Matching powers in a factorization for a Morse-like well

(a) A particle on the line has H = −d²/dx² + V with V = (9/4)e^(−4x) − 3e^(−3x) − (13/2)e^(−2x) + (17/4)e^(−x) (ħ²/2m = 1). E₀ is its lowest energy. Choose the factorization so as to cancel as much of V as possible. Does it give E₀ exactly?
(b) As in (a), with V = (9/4)e^(−4x) − 3e^(−3x) − (13/2)e^(−2x) + 5e^(−x).

Bounds are rounded outwards (lower ones down, upper ones up). Gaps and percentages come from the rounded numbers as printed.

(a) Put y = e^(−x) > 0, so that y′ = −y and V = 9y⁴/4 − 3y³ − 13y²/2 + 17y/4.

For real W(x), integrating ‖ψ′ + Wψ‖² by parts gives H = A†A + U, with A = d/dx + W and U = V + W′ − W². As A†A ≥ 0, E₀ ≥ inf U, and a number lies under U if the difference can be written with no negative term. Take W = ay² + by + k, and cancel the coefficients in U of
  y⁴: 9/4 − a² = 0, take a = −3/2
  y³: −2ab − 3 = 3b − 3 = 0, so b = 1
  y²: −2ak − b² − 2a − 13/2 = 3k − 9/2 = 0, so k = 3/2

With W = −3y²/2 + y + 3/2,
  W′ = 3y² − y and W² = 9y⁴/4 − 3y³ − 7y²/2 + 3y + 9/4
  U = y/4 − 9/4
  U + 9/4 = y/4 ≥ 0
so E₀ ≥ −9/4 = −2.25, though not with equality, as U isn't constant.

It pays to cancel less. For W = −3y²/2 + 21y/20 + 7/5,
  W′ = 3y² − 21y/20 and W² = 9y⁴/4 − 63y³/20 − 1239y²/400 + 147y/50 + 49/25
  U = 3y³/20 − 161y²/400 + 13y/50 − 49/25
  U + 79/40 = 3y³/20 − 161y²/400 + 13y/50 + 3/200 = (y − 11/8)²(3y/20 + 71/9600) + (1/384)(y − 5/8)² ≥ 0
so E₀ ≥ −79/40 = −1.975.

Upper bound. The mean energy of any trial state is at least E₀. Take ψ = φ = y⁵ e^(−4y), so that ψ′/φ = 4y − 5. Averaging over the normalized φ², ⟨yⁿ⁺¹⟩/⟨yⁿ⟩ = (n + 10)/8, so ⟨y⟩ = 5/4, ⟨y²⟩ = 55/32, ⟨y³⟩ = 165/64 and ⟨y⁴⟩ = 2145/512. Then
  kinetic = ⟨16y² − 40y + 25⟩ = 55/2 − 50 + 25 = 5/2
  potential = ⟨9y⁴/4 − 3y³ − 13y²/2 + 17y/4⟩ = 19305/2048 − 495/64 − 715/64 + 85/16 = −8535/2048
and E₀ ≤ 5/2 − 8535/2048 = −3415/2048 < −1.667.

So −1.975 ≤ E₀ ≤ −1.667, a gap of 16% of the binding energy. Numerically (uncertified) E₀ ≈ −1.9315. On the same scale the lower bounds −2.250 and −1.975 miss it by 16% and 2.3%, and the upper by 14%.

(b) Put y = e^(−x) > 0, so that y′ = −y and V = 9y⁴/4 − 3y³ − 13y²/2 + 5y.

Take W = ay² + by + k, and cancel the coefficients in U of
  y⁴: 9/4 − a² = 0, take a = −3/2
  y³: −2ab − 3 = 3b − 3 = 0, so b = 1
  y²: −2ak − b² − 2a − 13/2 = 3k − 9/2 = 0, so k = 3/2

With W = −3y²/2 + y + 3/2,
  W′ = 3y² − y and W² = 9y⁴/4 − 3y³ − 7y²/2 + 3y + 9/4
  U = y − 9/4
  U + 9/4 = y ≥ 0
so E₀ ≥ −9/4 = −2.25, though not with equality, as U isn't constant.

It pays to cancel less. For W = −3y²/2 + 6y/5 + 11/10,
  W′ = 3y² − 6y/5 and W² = 9y⁴/4 − 18y³/5 − 93y²/50 + 66y/25 + 121/100
  U = 3y³/5 − 41y²/25 + 29y/25 − 121/100
  U + 5/4 = 3y³/5 − 41y²/25 + 29y/25 + 1/25 = (3/5)y(y − 41/30)² + 59y/1500 + 1/25 ≥ 0
so E₀ ≥ −5/4 = −1.25.

Upper bound. Take ψ = φ = y^(7/2) e^(−3y), so that ψ′/φ = 3y − 7/2. Averaging over the normalized φ², ⟨yⁿ⁺¹⟩/⟨yⁿ⟩ = (n + 7)/6, so ⟨y⟩ = 7/6, ⟨y²⟩ = 14/9, ⟨y³⟩ = 7/3 and ⟨y⁴⟩ = 35/9. Then
  kinetic = ⟨9y² − 21y + 49/4⟩ = 14 − 49/2 + 49/4 = 7/4
  potential = ⟨9y⁴/4 − 3y³ − 13y²/2 + 5y⟩ = 35/4 − 7 − 91/9 + 35/6 = −91/36
and E₀ ≤ 7/4 − 91/36 = −7/9 < −0.77.

So −1.25 ≤ E₀ ≤ −0.77, a gap of 48% of the binding energy. Numerically (uncertified) E₀ ≈ −1.005. On the same scale the lower bounds −2.25 and −1.25 miss it by 124% and 24%, and the upper by 23%.